A donor with 33 nuclei, in a field

An electron spin 1/2 has H = 80 Sᶻ + Σ A S·I (model values, MHz) with 1 × ²⁰⁹Bi (I = 9/2, A = 24), 2 × ²⁹Si (I = 1/2, A = 20), 6 × ²⁹Si (I = 1/2, A = 4) and 24 × ²⁹Si (I = 1/2, A = 2). Bound the lowest energy E at M = Sᶻ + Σ Iᶻ = −8, 0 and 11.

Bounds are rounded outwards (lower ones down, upper ones up), and the pieces' minima and the coefficients in Hψ/ψ are rounded down. Gains and percentages come from the printed bounds.

A star of bonds has no sign problem, so by Perron–Frobenius each group's total spin K is maximal in the lowest state, K = (9/2, 1, 3, 12). Give each a piece A S·K + βSᶻ − μm, with m = Sᶻ + Kᶻ. These sum to H − μM if Σβ = 80 + 3μ, and then E ≥ μM + the sum of their minima. Their lower Breit–Rabi levels are −A/4 − μm − ½√(A²(K+½)² + 2Aβm + β²), or AK/2 ± β/2 − μm in the stretched states m = ±(K+½). With μ = 0, β = (32, 40, 8, 0) gives E ≥ −79.431 − 33.723 − 11.247 − 13.000 = −137.401 at every M.

Barta's bound is E ≥ min Hψ/ψ for any ψ > 0, with the off-diagonal elements made negative. View a group as 2K qubits with n up, and take ψ = Π zⁿ. To the diagonal energy, flip-flops add −Σ|A|z(2K − n)/2 with the electron up, and −Σ|A|n/(2z) with it down.

M = −8. The basis state Sᶻ = −1/2, Kᶻ = (9/2, 1, −1, −12) gives E ≤ −(80 + 24×9/2 + 20×1 − 4×1 − 2×12)/2 = −90. With μ = −1.7 the minima are:
  A = 24, β = 18.9, at m = 3: −6 + 5.1 − ½√(120² + 2721.6 + 18.9²) ≥ −67.004
  A = 20, β = 11, at m = 1/2: −5 + 0.85 − ½√(30² + 220 + 11²) ≥ −21.764
  A = 4, β = 14, at m = −3/2: −1 − 2.55 − ½√(14² − 168 + 14²) ≥ −11.034
  A = 2, β = 31, at m = −21/2: −0.5 − 17.85 − ½√(25² − 1302 + 31²) ≥ −26.777
So E ≥ −67.004 − 21.764 − 11.034 − 26.777 + 13.6 = −112.979. With z = (1.2, 1.2, 0.63, 0.24), Hψ/ψ is at least:
  electron up, Σn = 12: −208.92 + 26.4n₁ + 22n₂ + 3.26n₃ + 1.24n₄, least at (0, 0, 0, 12): −194.04
  electron down, Σn = 13: 42 − 22n₁ − 18.334n₂ − 5.175n₃ − 5.167n₄, least at (9, 2, 2, 0): −203.018
So E ≥ −203.018 by Barta. Diagonalizing 370 states certifies [−101.03, −101.02], with ⟨Kᶻ⟩ ≈ (3.43, 0.75, −0.94, −10.86).

M = 0. The basis state Sᶻ = −1/2, Kᶻ = (9/2, 1, 3, −8) gives E ≤ −(80 + 24×9/2 + 20×1 + 4×3 − 2×8)/2 = −102. With μ = −1.1 the minima are:
  A = 24, β = 11.7, at m = 3: −6 + 3.3 − ½√(120² + 1684.8 + 11.7²) ≥ −66.383
  A = 20, β = 19, at m = 1/2: −5 + 0.55 − ½√(30² + 380 + 19²) ≥ −24.705
  A = 4, β = 11, at m = 1/2: −1 + 0.55 − ½√(14² + 44 + 11²) ≥ −9.950
  A = 2, β = 35, at m = −11/2: −0.5 − 6.05 − ½√(25² − 770 + 35²) ≥ −22.982
So E ≥ −66.383 − 24.705 − 9.950 − 22.982 = −124.02. With z = (1.3, 1.3, 1.3, 1.3), Hψ/ψ is at least:
  electron up, Σn = 20: −255.2 + 27.6n₁ + 23n₂ + 4.6n₃ + 2.3n₄, least at (0, 0, 0, 20): −209.2
  electron down, Σn = 21: 42 − 21.231n₁ − 17.693n₂ − 3.539n₃ − 1.77n₄, least at (9, 2, 6, 4): −212.779
So E ≥ −212.779 by Barta. Diagonalizing 420 states certifies [−111.82, −111.81], with ⟨Kᶻ⟩ ≈ (3.92, 0.87, 1.82, −6.20).

M = 11. The basis state Sᶻ = −1/2, Kᶻ = (9/2, 1, 3, 3) gives E ≤ −(80 + 24×9/2 + 20×1 + 4×3 + 2×3)/2 = −113. With μ = −0.7 the minima are:
  A = 24, β = 9, at m = 4: −6 + 2.8 − ½√(120² + 1728 + 9²) ≥ −66.858
  A = 20, β = 31, at m = 1/2: −5 + 0.35 − ½√(30² + 620 + 31²) ≥ −29.555
  A = 4, β = 6.9, at m = 5/2: −1 + 1.75 − ½√(14² + 138 + 6.9²) ≥ −9.018
  A = 2, β = 31, at m = 7/2: −0.5 + 2.45 − ½√(25² + 434 + 31²) ≥ −20.523
So E ≥ −66.858 − 29.555 − 9.018 − 20.523 − 7.7 = −133.654. With z = (1.61, 2.13, 14.6, 30.3), Hψ/ψ is at least:
  electron up, Σn = 31: −1160.88 + 31.32n₁ + 31.3n₂ + 31.2n₃ + 31.3n₄, least at (0, 2, 6, 23): −191.18
  electron down, Σn = 32: 42 − 19.454n₁ − 14.695n₂ − 2.137n₃ − 1.034n₄, least at (9, 2, 6, 15): −190.808
So E ≥ −191.18 by Barta. Diagonalizing 272 states certifies [−121.80, −121.79], with ⟨Kᶻ⟩ ≈ (4.22, 0.94, 2.59, 3.70).

Each bound's distance from the upper end of E's enclosure, relative to that end's gain below the basis state. The last two bounds optimize a log ψ that is quadratic in the n's:
M | gain | pieces | Barta | quadratic, lower | quadratic, upper
−8 | 11.02 | 109% | 926% | −107.20 (56%) | −100.77 (2.3%)
0 | 9.81 | 124% | 1029% | −118.42 (67%) | −111.57 (2.4%)
11 | 8.79 | 135% | 789% | −127.19 (61%) | −121.66 (1.5%)